Raising a lower bound one Pauli string at a time: 8 electrons in 8 orbitals of cyanic acid with its O–C–N angle at 75°

Cyanic acid (CHNO, SMILES OC#N), with its O–C–N angle set to 75°. It lies in the xy plane. Bond lengths in Å: O–C 1.28. We keep 8 electrons in 8 localized RHF/cc-pVDZ orbitals, and freeze the other 14. Filled in the mean field: 1 = σ(O–C), 2 = sp(N), 3 = pz(O), 4 = sp(C). Empty: 5 = sp(O) + p(N), 6 = σ*(O–C), 7 = outer pz(O), 8 = outer sp(C). Outer orbitals lie beyond the valence shells.

We keep only the states in which each of the orbital pairs (1, 6), (2, 5), (3, 7) and (4, 8) holds one up and one down electron. Each electron is then a qubit, which is 0 in the first orbital of its pair and 1 in the second. Qubits 1, 2, 3 and 4 are the pairs' up electrons, and 5, 6, 7 and 8 their down electrons. Leaving out states can only raise the energy, so a lower bound for these qubits is not one for the whole active space. In Pauli strings, with rounded coefficients in millihartree and without its constant or any very small terms, H is defined as the average of this sum and its image under the exchange of qubits 1 ↔ 5, 2 ↔ 6, 3 ↔ 7 and 4 ↔ 8:
−54 X1 − 1418 Z1 + 26 X2 − 473 Z2 + 37 X3 − 1360 Z3 − 37 X4 − 887 Z4 − 29 X1X2 − 9 X1Z2 + 3 Y1Y2 − 11 Z1X2 + 4 Z1Z2 − 110 X1X3 + 19 X1Z3 + 15 Y1Y3 − 30 Z1X3 − 8 Z1Z3 + 64 X1X4 − 8 X1Z4 + 28 Z1X4 + 143 X1X5 + 84 X1Z5 + 33 Z1Z5 − 34 X1X6 − 35 X1Z6 − 22 Z1X6 − 17 Z1Z6 − 170 X1X7 + 26 X1Z7 − 41 Z1X7 + 13 Z1Z7 + 81 X1X8 − 23 X1Z8 + 41 Z1X8 − 9 Z1Z8 + 19 X2X3 − 7 X2Z3 + 42 Z2X3 − 11 Z2Z3 + 6 X2X4 − 5 Y2Y4 + 7 Z2X4 + 84 X2X6 + 22 X2Z6 + 53 Z2Z6 + 23 X2X7 − 7 X2Z7 + 50 Z2X7 − 12 Z2Z7 − 2 X2Z8 + 13 Z2X8 − 11 Z2Z8 + 13 X3X4 − 4 X3Z4 − 5 Z3X4 + 2 Z3Z4 + 148 X3X7 − 49 X3Z7 + 15 Z3Z7 + 15 X3X8 − 6 X3Z8 − 5 Z3X8 + 2 Z3Z8 + 107 X4X8 − 43 X4Z8 + 13 Z4Z8

E₀ is the lowest eigenvalue of this H. Its energy is linear in the moments, the expectation values of Pauli strings. As H is real, we can take the state to be real, so that strings with an odd number of Y's have moment zero. We also average the state over the exchange, so that a string and its image have the same moment. Minimizing ⟨H⟩ over all values of the moments that meet a chosen set of necessary conditions is a semidefinite program, and gives a lower bound (the moment or sum-of-squares hierarchy, or bootstrap).

The conditions that we impose are:
- Box bounds: every moment is within ±1.
- The square O†O has ⟨O†O⟩ ≥ 0 for every real combination O of the operators in a chosen basis, so that their moment matrix ⟨A†B⟩ is positive semidefinite. The basis can hold 1 and any string on one or two qubits, times i if it has an odd number of Y's. Products follow from X² = Y² = Z² = 1, XY = iZ, YZ = iX and ZX = iY. A moment enters the program when it first appears in H or in a condition, so a larger basis can bring new unknowns. So we test a candidate on the known part of its matrix, leaving out the operators whose products with it are new moments.

This H is small enough to diagonalize, so we do that first. To make a trial state, we take the main kets of the exact lowest state, and optimize and round their amplitudes. This trial state, which we don't normalize, gives an upper bound. Its kets give the qubits in order, with Z = 1 on 0 and Z = −1 on 1.
ψ = 500|00000000⟩ − 40|01000100⟩ − 29|00010001⟩ − 26|00100010⟩ − 23|10001000⟩ + 14|00101000⟩ + 14|10000010⟩ + 9|10100000⟩ + 9|00001010⟩ − 8|00011000⟩ − 8|10000001⟩ − 5|10010000⟩ − 5|00001001⟩ + 4|01001000⟩ + 4|10000100⟩ + 3|11000000⟩ + 3|00001100⟩ − 2|01010000⟩ − 2|00110000⟩ − 2|00100100⟩ + 2|11001100⟩ − 2|01000010⟩ − 2|00010010⟩ + 2|10101010⟩ + 2|01100110⟩ − 2|00100001⟩ + 2|10011001⟩ − 2|00000101⟩ + 2|01010101⟩ − 2|00000011⟩ + 2|00110011⟩
Its energy is U ≈ −4107.612, and its correlation energy, counted from its first ket, is 37. By the gap we mean U minus the lower bound, and by a gain or loss a rise or fall of the lower bound. We also use E₀ to judge our progress and decide when to stop.

We start with these operators in the basis:
Basis: 1, X1, Z1, Z2, X3, Z3, X4, Z4, X5, Z5, Z6, X7, Z7, X8, Z8, X1X3, X1X4, X1X5, X1Z5, Z1X5, Z1Z5, X1X6, X1Z6, X1X7, Z1X7, X1X8, Z1X8, Z2X3, X2X5, Z2X5, X2X6, Z2Z6, Z2X7, X3X5, X3Z5, X3Z6, X3X7, X3Z7, Z3X7, X4X5, X4Z5, X4X8, X4Z8, Z4X8, X5X7, X5X8, Z6X7
The bound is then −4235.6.

At each step we look for single operators or small groups that would rule out the current minimizer, and shortlist them, mainly by cheap estimates that use ψ. We try each candidate by solving again, and keep the one that raises the bound most per operator. Those that we show or work through are picked afterwards: the winner, and a sample that favours large gains and violations. Choices are made before rounding, and ties or very near ties are broken arbitrarily. Gains, losses and computed bounds follow from the rounded gaps, so a very small gain or loss shows as zero. Moments, matrix entries, weights and other diagnostics are each rounded from unrounded values, so they can disagree in the last digits, or show as zero when small. Numbers are computed in floating point unless they are called proved. Proved bounds are rounded outwards, and the windows between them come from the printed numbers, as do percentages. By the minimizer we mean the optimal moments, taken near their analytic centre if they aren't unique.

The dual solution is a certificate: it writes ⟨H⟩ as the bound plus nonnegative terms, such as weighted squares. A term's slack is its value in ψ, so the slacks add up to the gap and show where the bound, or ψ, falls short. In a tight certificate, an operator's square can therefore have a large weight only if the operator nearly annihilates ψ. A certificate's split into squares isn't unique, so squares that we quote in different places can come from different splits.

Step 1. The gap is 128.0. We try 30 candidates, and show 11.
Terms with most slack, taking at most one from each block: 22(1 − ⟨Z1X6⟩) has 22; 22(1 + ⟨X2Z6⟩) has 22.
(a) The minimizer has ⟨Z1X6⟩ = 1 (0.00 in ψ; coefficient −22 in ⟨H⟩, counting every term with this moment), ⟨X2Z6⟩ = −1 (0.00 in ψ; coefficient 22 in ⟨H⟩) and ⟨Z1Z2⟩ = 0.99. For O = X2 − Z5 + Z6,
⟨O†O⟩ = 3 − 2⟨Z1X6⟩ + 2⟨X2Z6⟩ − 2⟨Z1Z2⟩ = 3.00 − 2.00 − 2.00 − 1.98 = −2.98, against 1.0 in ψ.
Adding X2 would bring in 20 new moments, and constrain ⟨Z1X6⟩, ⟨X2Z6⟩, ⟨X2Z3⟩, ⟨X2Z7⟩ and ⟨X2Z8⟩, whose box-bound terms have slack 22 + 22 + 7 + 7 + 2 = 60. It gains 67.5.
(b) For O = Z1 − Z2 − X6,
⟨O†O⟩ = 3 − 2⟨Z1Z2⟩ − 2⟨Z1X6⟩ + 2⟨X2Z6⟩ = 3.00 − 1.98 − 2.00 − 2.00 = −2.98, against 1.0 in ψ.
Adding X6 would bring in 20 new moments, and constrain ⟨Z1X6⟩, ⟨X2Z6⟩, ⟨X2Z3⟩, ⟨X2Z7⟩ and ⟨X2Z8⟩, whose box-bound terms have slack 22 + 22 + 7 + 7 + 2 = 60. It gains 67.5.
Gains from other candidates: X1X2 → 54.8; iX1Y6 and iY1Z6 → 45.0; iY1X6 → 29.7; X2X3 → 54.5; Y2Y5 → 44.3; X3X6 → 33.1; X5X6 → 54.8; iX5Y7 → 30.5; X6X7 → 54.5.
We keep X2.

Step 2. The gap is 60.5. We try 29 candidates, and show 11.
Terms with most slack: 15(1 + ⟨Y1Y3⟩) has 14; the square of Z6 + 0.9 X5 + 0.79 X7 − 0.69 Z1X5 + … with weight 17 has 13; 5.0(1 − ⟨Y2Y4⟩) has 5.
(a) The minimizer has ⟨Y1Y2⟩ = −1 (−0.01 in ψ; coefficient 3 in ⟨H⟩) and ⟨Z2Z6⟩ = 0.99. For O = Z2 − 0.7 Z6 − 0.7 iY1X2,
⟨O†O⟩ = 1.98 − 1.4⟨Z2Z6⟩ + 1.4⟨Y1Y2⟩ = 1.98 − 1.39 − 1.40 = −0.81, against 0.56 in ψ.
Adding iY1X2 would bring in 7 new moments. It gains 16.0.
(b) The minimizer has ⟨Y1Y3⟩ = −1 (−0.04 in ψ; coefficient 15 in ⟨H⟩), ⟨Z3⟩ = 0.99, ⟨Z1Z8⟩ = 0.99 and ⟨X1X3Z8⟩ = −0.03. For O = Z1 − iX1Y3 − 0.6 Z8 − 0.6 X1X3,
⟨O†O⟩ = 2.72 + 2⟨Y1Y3⟩ − 1.2⟨Z1Z8⟩ − 1.2⟨Z3⟩ + 0.72⟨X1X3Z8⟩ = 2.72 − 2.00 − 1.19 − 1.19 − 0.02 = −1.68, against 0.29 in ψ.
Adding iX1Y3 would bring in 6 new moments. It gains 28.3.
Gains from other candidates: Y1Y3 → 26.9; iY1Z3 → 25.9; Z1Z3 → 14.7; X2X3 → 1.5; iY5X6 → 16.0; iX5Y7 → 28.3; X5Z7 and Z5X7 → 14.8; Y5Y7 → 26.9; iZ5Y7 → 26.8.
We keep iX1Y3. To see why iX1Y3 and X1X3 go together, note that iX1Y3|00000000⟩ = −X1X3|00000000⟩. So this ket of ψ is annihilated by iX1Y3 + X1X3. Its square averages to 0.015 in ψ, against 1.0 for iX1Y3 alone. The new certificate has iX1Y3 in the square of X1X3 + 0.99 iX1Y3 + 0.11 X1X7 + 0.09 X1Z6 + …, with weight 350.

In tables, O combines the new operators, and perhaps some already in the basis, so that its square has a negative average at the minimizer.

Step 3. The gap is 32.2. We try 29 candidates, and show 8.
Terms with most slack: the square of Z5 − 0.74 Z6 − 0.7 Z1Z5 − 0.55 + … with weight 30 has 11; 5.0(1 − ⟨Y2Y4⟩) has 5; 3.0(1 + ⟨Y1Y2⟩) has 3.0.
The off-diagonal moments that lower the minimizer's energy most, relative to ψ, are ⟨X1X2⟩ = 0.73 (0.01 in ψ; coefficient −29 in ⟨H⟩), ⟨Y2Y4⟩ = 1 (0.01 in ψ; coefficient −5 in ⟨H⟩), ⟨Y1Y2⟩ = −1 (−0.01 in ψ; coefficient 3 in ⟨H⟩) and ⟨X2X4⟩ = −0.44 (−0.01 in ψ; coefficient 6 in ⟨H⟩).
The minimizer has ⟨Y1Y2⟩ = −1 (−0.01 in ψ; coefficient 3 in ⟨H⟩) and ⟨Z2Z6⟩ = 0.99. For O = Z2 − 0.7 Z6 − 0.7 iY1X2,
⟨O†O⟩ = 1.98 − 1.4⟨Z2Z6⟩ + 1.4⟨Y1Y2⟩ = 1.98 − 1.39 − 1.40 = −0.81, against 0.56 in ψ.
Adding iY1X2 would bring in 7 new moments. It gains 14.3.
Other candidates:
add | O | ⟨O†O⟩ | in ψ | gain
iX1Y2 | Z1 − 0.7 iX1Y2 − 0.7 | −0.81 | 0.57 | 13.5
Y2Y4 | Y2Y4 + Z2Z6 − 1.4 | −1.6 | 1.1 | 5.0
Y2Y5 | X2X5 + 0.8 Y2Y5 − 0.6 X1X5 | −0.45 | 0.42 | 12.4
iY2Z7, iY4Z7 | iY4Z7 + 0.7 X4 − 0.7 iY2Z7 | −0.79 | 0.59 | 19.2
iX5Y6 | Z5 − 0.7 iX5Y6 − 0.7 | −0.81 | 0.57 | 13.7
iY5X6 | Z6 − 0.7 Z2 − 0.7 iY5X6 | −0.81 | 0.56 | 14.1
Y5Y6 | Z5 − Y5Y6 − 1.4 | −1.6 | 1.1 | 3.0
We keep iY1X2.

Step 4. The gap is 17.92. We try 30 candidates, and show 7.
Off the diagonal, the energy is lowered most by ⟨Y2Y4⟩ = 1 (0.01 in ψ; coefficient −5 in ⟨H⟩), ⟨X2X4⟩ = −0.83 (−0.01 in ψ; coefficient 6 in ⟨H⟩) and ⟨X2X3⟩ = −0.20 (0.00 in ψ; coefficient 19 in ⟨H⟩).
The minimizer has ⟨Z1X6X8⟩ = −0.84 (−0.01 in ψ; coefficient 0 in ⟨H⟩) and ⟨Z1Z8⟩ = 0.99. For O = X4Z5 + 0.8 iY4 + 0.6 X2,
⟨O†O⟩ = 2 − 1.6⟨Z1Z8⟩ + 1.2⟨Z1X6X8⟩ = 2.00 − 1.58 − 1.01 = −0.59, against 0.41 in ψ.
Adding iY4 would bring in the new moments ⟨X1Y3Y4⟩ and ⟨Y1X2Y4⟩. It gains 6.60.
Other candidates:
add | O | ⟨O†O⟩ | in ψ | gain
iY1 | iY1 + X1Z5 + 0.7 X4X8 − 0.6 Z3X7 − 0.5 X3 | −0.060 | 1.0 | 1.73
iZ1Y6, iZ1Y8 | iZ1Y8 − 0.7 iZ1Y6 + 0.7 Z1X8 | −0.81 | 0.58 | 7.69
iX6Y8 | Z6 − 0.7 Z2 + 0.7 iX6Y8 | −0.81 | 0.57 | 8.14
iX2Y4 | Z2 − 0.7 Z6 + 0.7 iX2Y4 | −0.81 | 0.57 | 8.14
iY2X4 | Z4 − 0.7 Z8 + 0.7 iY2X4 | −0.81 | 0.57 | 8.01
iY6X8 | Z8 − 0.7 Z4 + 0.7 iY6X8 | −0.81 | 0.57 | 8.06
We keep iX6Y8.

Step 5. The gap is 9.78. We try 29 candidates, and show 6.
Terms with most slack: the square of Z6 − 0.77 Z5 + 0.67 X3 + 1.07 + … with weight 39 has 4.0.
Off the diagonal, the energy is lowered most by ⟨X2X6⟩ = −0.20 (−0.16 in ψ; coefficient 84 in ⟨H⟩), ⟨X2X3⟩ = −0.20 (0.00 in ψ; coefficient 19 in ⟨H⟩), ⟨X2Z6⟩ = −0.10 (0.00 in ψ; coefficient 22 in ⟨H⟩) and ⟨Z2X8⟩ = −0.15 (0.00 in ψ; coefficient 13 in ⟨H⟩).
add | O | ⟨O†O⟩ | in ψ | gain
iY3 | X3Z7 + 0.8 iY3 − 0.7 X4X8 + 0.4 Z3X7 | −0.64 | 0.72 | 3.60
X6, Z2X6 | Z5 − 0.9 Z2X6 + 0.8 X6 − 1 | −0.25 | 0.043 | 2.04
iY7 | Z3X7 + 0.8 iY7 − 0.7 X4X8 + 0.4 X3Z7 | −0.64 | 0.72 | 1.81
iY8 | Z4X8 + 0.8 iY8 + 0.7 X2X6 + 0.3 X4Z8 | −0.52 | 0.64 | 3.29
iY2X6 | X2X6 + 0.7 iY2X6 + 0.4 X4Z8 + 0.4 Z4X8 | −0.54 | 0.47 | 2.15
iZ2Y8 | Z8 − 0.9 Z7 + 0.9 X8 + 0.9 iZ2Y8 | −0.23 | 0.070 | 2.58
We keep iY3. Note that iY3|00000000⟩ = −X3|00000000⟩. So this ket of ψ is annihilated by iY3 + X3. Its square averages to 0.015 in ψ, against 1.0 for iY3 alone. The new certificate has iY3 in the square of iY3 + 0.97 X3 − 0.39 Z3 + 0.47 + …, with weight 207.

Step 6. The gap is 6.18. We try 29 candidates, and show 10.
Off the diagonal, the energy is lowered most by ⟨X2X6⟩ = −0.185 (−0.158 in ψ; coefficient 84 in ⟨H⟩), ⟨Z2X8⟩ = −0.11 (0.00 in ψ; coefficient 13 in ⟨H⟩), ⟨X3X7⟩ = −0.108 (−0.102 in ψ; coefficient 148 in ⟨H⟩) and ⟨X2Z6⟩ = −0.04 (0.00 in ψ; coefficient 22 in ⟨H⟩).
add | O | ⟨O†O⟩ | in ψ | gain
iY4 | X4Z8 + 0.8 iY4 + 0.5 X2X6 − 0.3 X1X6 | −0.48 | 0.38 | 2.70
X6, iY2Z6, iZ2Y6 | X2 + X6 − X3X7 + 0.7 iY2Z6 + 0.7 iZ2Y6 | −1.8 | 1.2 | 2.38
iY8 | Z4X8 + 0.8 iY8 + 0.5 X2X6 − 0.3 X2X5 | −0.48 | 0.38 | 2.61
iZ1Y8 | Z1X8 + 0.9 iZ1Y8 + 0.7 X2X6 + 0.4 X4Z8 | −0.54 | 0.59 | 2.19
X2X4, iX2Y4 | X2X4 + 0.8 iX2Y4 − 0.5 X5X8 + 0.3 Z1 | −0.38 | 0.39 | 0.27
iX2Y6 | X2X6 + 0.8 iX2Y6 + 0.4 X4Z8 + 0.4 Z4X8 | −0.59 | 0.42 | 1.85
iZ3Y4 | X4 + 0.8 iZ3Y4 + 0.7 X2X6 + 0.4 Z4X8 | −0.49 | 0.64 | 2.03
iY4Z6 | Z4 + 0.8 X4 + 0.8 iY4Z6 − 0.5 Z7 − 0.5 Z8 | −0.17 | 0.035 | 2.30
iY4Z8 | X4Z8 + 0.8 iY4Z8 + 0.5 X2X6 | −0.33 | 0.30 | 2.35
iZ4Y8 | Z4X8 + 0.8 iZ4Y8 + 0.5 X2X6 | −0.33 | 0.30 | 2.32
We keep iY4. Note that iY4|00000000⟩ = −X4|00000000⟩. So this ket of ψ is annihilated by iY4 + X4. Its square averages to 0.015 in ψ, against 1.0 for iY4 alone. The new certificate has iY4 in the square of X4 + 0.97 iY4 − 0.5 Z4 + 0.06 Z4X8 + …, with weight 216, and its cross terms with iY4 supply 25 of the coefficient 107 of ⟨X4X8⟩ in ⟨H⟩.

Step 7. The gap is 3.48. We try 29 candidates, and show 12.
Terms with most slack: the square of Z5 − 0.9 Z6 − 0.81 iY3 − 1.37 + … with weight 79 has 2.0.
(a) The minimizer has ⟨X2X3X7⟩ = 0.73 (0.00 in ψ; coefficient 0 in ⟨H⟩) and ⟨Z2Z6⟩ = 0.99. For O = X2 + 0.8 iY2Z6 − 0.6 X3X7,
⟨O†O⟩ = 2 − 1.6⟨Z2Z6⟩ − 1.2⟨X2X3X7⟩ = 2.00 − 1.58 − 0.88 = −0.46, against 0.40 in ψ.
Adding iY2Z6 would bring in the new moments ⟨X1Y2Y6⟩, ⟨Y2Y3Z6⟩ and ⟨X1Y2Y3Z6⟩. It gains 1.89.
(b) The minimizer has ⟨X2X4X6X8⟩ = 0.96 (0.02 in ψ; coefficient 0 in ⟨H⟩) and ⟨Z4⟩ = 0.99. For O = X4X8 − 0.7 X2X6 + 0.7 iY4X8,
⟨O†O⟩ = 1.98 − 1.4⟨X2X4X6X8⟩ − 1.4⟨Z4⟩ = 1.98 − 1.34 − 1.39 = −0.75, against 0.57 in ψ.
Adding iY4X8 would bring in the new moments ⟨Y3Y4X8⟩, ⟨Y1X2Y4X8⟩ and ⟨X1Y3Y4X8⟩. It gains 0.18.
Gains from other candidates: iY2 → 1.65; iX1Y2 and iX1Y4 → 0.44; iZ1Y2 → 1.65; iY2Z5 → 1.59; iY2X6 → 0.48; iX2Y7 → 0.53; iY2Z7 → 1.47; iY2Z8 → 1.43; iY4Z6 → 0.15; iX4Y8 → 0.19.
We keep iY2Z6. Note that iY2Z6|00000000⟩ = −X2|00000000⟩. So this ket of ψ is annihilated by iY2Z6 + X2. Its square averages to 0.001 in ψ, against 1.0 for iY2Z6 alone. The new certificate has iY2Z6 in the square of iY2Z6 + 0.99 X2 − 0.4 Z5 + 0.33 Z2 + …, with weight 28, and its cross terms with iY2Z6 supply 19 of the coefficient 22 of ⟨X2Z6⟩ in ⟨H⟩.

Step 8. The gap is 1.585. We try 29 candidates, and show 7.
Terms with most slack: the square of iY3 + 0.99 X3 − 0.61 Z1 + 1.24 + … with weight 159 has 0.37.
Off the diagonal, the energy is lowered most by ⟨X1Z5⟩ = −0.010 (0.000 in ψ; coefficient 84 in ⟨H⟩), ⟨X1X4⟩ = −0.024 (−0.017 in ψ; coefficient 64 in ⟨H⟩) and ⟨X1X2⟩ = 0.026 (0.010 in ψ; coefficient −29 in ⟨H⟩).
add | O | ⟨O†O⟩ | in ψ | gain
X1X2 | iY1X2 + 0.9 X1X2 − 0.5 X1X4 | −0.27 | 0.27 | 0.518
iX1Y2 | iY1X2 − 0.9 iX1Y2 − 0.5 X1X4 | −0.26 | 0.29 | 0.328
iY2Z5 | iY2Z5 − iY2Z6 + 0.8 X2X6 − 0.8 X4X8 | −0.073 | 1.3 | 0.062
iZ2Y8 | X4 + X8 + iZ2Y8 − 0.9 X4Z8 | −0.27 | 0.039 | 0.143
iX4Y8 | X4X8 − 0.7 X2X6 + 0.7 iX4Y8 | −0.74 | 0.57 | 0.210
iY4X8 | X4X8 − 0.7 X2X6 + 0.7 iY4X8 | −0.74 | 0.57 | 0.210
X5X6, iY5X6 | iY5X6 + 0.9 X5X6 − 0.5 X5X8 | −0.27 | 0.27 | 0.376
We keep X1X2. The new certificate has X1X2 in the square of Z1 + 0.66 X1X3 + 0.15 X1X2 − 1.22 + …, with weight 64, and its cross terms with X1X2 supply −23 of the coefficient −29 of ⟨X1X2⟩ in ⟨H⟩.

Step 9. The gap is 1.067. We try 30 candidates, and show 9.
Terms with most slack: the square of Z1 + 0.87 X1X3 + 0.82 iX1Y3 − 1.48 + … with weight 262 has 0.28.
Off the diagonal, the energy is lowered most by ⟨X1Z5⟩ = −0.010 (0.000 in ψ; coefficient 84 in ⟨H⟩), ⟨X2⟩ = −0.017 (0.000 in ψ; coefficient 26 in ⟨H⟩), ⟨X2Z6⟩ = −0.020 (0.000 in ψ; coefficient 22 in ⟨H⟩) and ⟨X1X5⟩ = −0.0920 (−0.0891 in ψ; coefficient 143 in ⟨H⟩).
add | O | ⟨O†O⟩ | in ψ | gain
X6, iY6Z8 | X6 + iY6Z8 + 0.2 X2 | −0.018 | 0.017 | 0.272
X1Z4 | X1Z4 − 0.9 X7 − 0.9 X1Z6 + 0.9 Z1X7 | −0.025 | 0.049 | 0.042
iX2Y4, iY2X4 | Z2 − Z4 + iX2Y4 − iY2X4 | −0.066 | 0.084 | 0.076
iY2Z4 | X4 + iY4 − 0.9 iY2Z4 + 0.9 iY2Z6 + 0.1 X8 | −0.028 | 0.035 | 0.042
iZ2Y4 | X4 + X8 + iZ2Y4 − 0.9 Z4X8 | −0.27 | 0.039 | 0.180
iX2Y6 | X2X6 + 0.7 iX2Y6 − 0.7 X4X8 | −0.73 | 0.57 | 0.221
iY4Z6 | X4 + X8 + iY4Z6 − 0.9 Z4X8 | −0.27 | 0.039 | 0.184
iX4Y8 | X4X8 − 0.7 X2X6 + 0.7 iX4Y8 | −0.74 | 0.57 | 0.205
iY4X8 | X4X8 − 0.7 X2X6 + 0.7 iY4X8 | −0.74 | 0.57 | 0.204
We keep iX2Y6. Note that iX2Y6|00000000⟩ = −X2X6|00000000⟩. So this ket of ψ is annihilated by iX2Y6 + X2X6. Its square averages to 0.026 in ψ, against 1.0 for iX2Y6 alone. The new certificate has iX2Y6 in the square of Z6 + 0.64 iX2Y6 + 0.5 X2X6 − 0.47 Z2Z6 + …, with weight 42, and its cross terms with iX2Y6 supply 54 of the coefficient 84 of ⟨X2X6⟩ in ⟨H⟩.

Step 10. The gap is 0.846. We try 29 candidates, and show 8.
(a) The minimizer has ⟨X3X4X7X8⟩ = −0.76 (0.01 in ψ; coefficient 0 in ⟨H⟩) and ⟨Z4⟩ = 0.99. For O = X4X8 + 0.8 iY4X8 + 0.6 X3X7,
⟨O†O⟩ = 2 − 1.6⟨Z4⟩ + 1.2⟨X3X4X7X8⟩ = 2.00 − 1.58 − 0.91 = −0.49, against 0.43 in ψ.
Adding iY4X8 would bring in 5 new moments. It gains 0.065.
(b) The minimizer has ⟨X3Z4X7⟩ = −0.19 (−0.10 in ψ; coefficient 0 in ⟨H⟩), ⟨Z3⟩ = 0.99 and ⟨X3X7⟩ = −0.10. For O = X3 + Z4X7 + 0.9 iY3 − 0.8 X7,
⟨O†O⟩ = 3.45 + 2⟨X3Z4X7⟩ − 1.8⟨Z3⟩ − 1.6⟨X3X7⟩ − 1.6⟨Z4⟩ = 3.450 − 0.380 − 1.782 + 0.160 − 1.584 = −0.136, against 0.037 in ψ.
Adding Z4X7 would bring in 19 new moments. It gains 0.031.
Gains from other candidates: iY1 → 0.137; iY5 → 0.129; Z3X4 → 0.024; iY3Z8 → 0.022; X4Z7 → 0.025; iX4Y8 → 0.066.
We keep iY1. The new certificate has iY1 in the square of iY1 + 0.96 X1 + 0.93 Z1 + 0.8 iY3 + …, with weight 167.

Step 11. The gap is 0.709. We try 31 candidates, and show 9.
add | O | ⟨O†O⟩ | in ψ | gain
iY5 | X1 + X5 + 0.9 iY1 + 0.9 iY5 − 0.1 Z3X7 − 0.08 X3Z7 | −0.0021 | 0.0070 | 0.044
X6 | (no short one found with round coefficients and a sizeable violation) | – | – | 0.095
iZ3Y4 | Z4X8 − 0.9 X8 + 0.9 iZ3Y4 − 0.8 iY4 | −0.15 | 0.023 | 0.029
iZ3Y5, iY5Z7 | iZ3Y5 − iY5Z7 − 0.8 X4 + 0.8 X4Z5 + 0.1 X3Z5 | −0.0089 | 0.017 | 0.003
iX3Y7 | X3X7 + 0.8 iX3Y7 + 0.6 X4X8 | −0.57 | 0.43 | 0.048
iY3X7 | X3X7 + 0.8 iY3X7 + 0.6 X4X8 | −0.57 | 0.43 | 0.052
iX4Y8 | X4X8 + 0.8 iX4Y8 + 0.6 X3X7 | −0.57 | 0.43 | 0.056
iY4X8 | X4X8 + 0.8 iY4X8 + 0.6 X3X7 | −0.57 | 0.43 | 0.056
iY7Z8 | X3Z7 − 0.9 X3 + 0.9 iY7Z8 + 0.7 X7 | −0.14 | 0.029 | 0.023
We keep X6.

With 11 operators added, the bound is −4108.226 and the gap is 0.614. We stop here, because little is left to gain in this way.

To see which of the first 10 choices still matter, we take each out of the final basis in turn:
operators | gain when added | loss if removed now
X2 | 67.5 | 1.487
iX1Y3 | 28.3 | 0.006
iY1X2 | 14.3 | 2.97
iX6Y8 | 8.14 | 4.93
iY3 | 3.60 | 0.249
iY4 | 2.70 | 0.575
iY2Z6 | 1.89 | 0.819
X1X2 | 0.518 | 0.041
iX2Y6 | 0.221 | 0.184
iY1 | 0.137 | 0.128

A cheaper search takes the candidate with the highest score per operator at each step, without trying the others. Let −v be the lowest eigenvalue that the candidate's block would have at the minimizer, and s the average in ψ of that eigenvector's square. From the same start, each score picks up to 11 operators, and stops sooner if it finds no candidate that fits. These are its picks, and the gap after each:
By the violation v: X2 → 60.5; iZ1Y3 → 35.9; iX1Y2 → 20.99; iX6Y8 → 13.39; Z2X8 → 11.69; iY3X7 → 10.87; X1X2 → 5.39; iX4Y8 → 4.97; Z5X8 → 4.46; Z6X8 → 4.29; iX1Y3 → 1.774.
By the relative violation v/(v + s): iX1Y3 → 97.5; Y2Y5 → 56.3; X1Z8 → 55.3; iY1Z2 → 54.3; iY1X6 → 35.2; X5Z8 → 33.0; Z3X5 → 25.53; X5Z7 → 18.60; iY1X8 → 18.29; Y2Y6 → 14.42; Z1X3 → 14.22.
By their product v²/(v + s): X2 → 60.5; iX1Y3 → 32.2; iX1Y2 → 18.69; iX2Y4 → 10.73; Z2X8 → 8.73; X4X7 → 7.54; X1X2 → 3.67; X2X7 → 2.304; iY2X4 → 2.237; iX4Y8 → 1.896; X2X4 → 1.879.
The search above left 0.614 after 11 operators.

The sum-of-squares certificate for the conditions that we chose, rounded to rational numbers and verified in exact arithmetic, proves E₀ ≥ −4108.226. These are some of its main squares:
weight | operator | slack
625 | X3 + 0.99 iY3 − 0.1 Z3 + 0.11 + … | 0.17
430 | iY1 + 0.99 X1 + 0.58 Z1 − 0.54 + … | 0.13
415 | iY4 + X4 − 0.09 Z4 + 0.09 Z4X8 + … | 0.07
166 | Z6 − 0.38 Z2Z6 − 0.26 Z5 − 0.46 + … | 0.07
91 | Z1 + 0.49 Z2 + 0.16 Z5 − 1.52 + … | 0.04
31 | X1X3 + 0.99 iX1Y3 + 0.19 Z7 − 0.23 + … | 0.01

With the trial state, we have proved −4108.226 ≤ E₀ ≤ −4107.611, a window of 0.615, or 1.7% of ψ's correlation energy. Our earlier diagonalization gave E₀ ≈ −4108.039, so the lower bound is off by 0.187 and the upper by 0.428.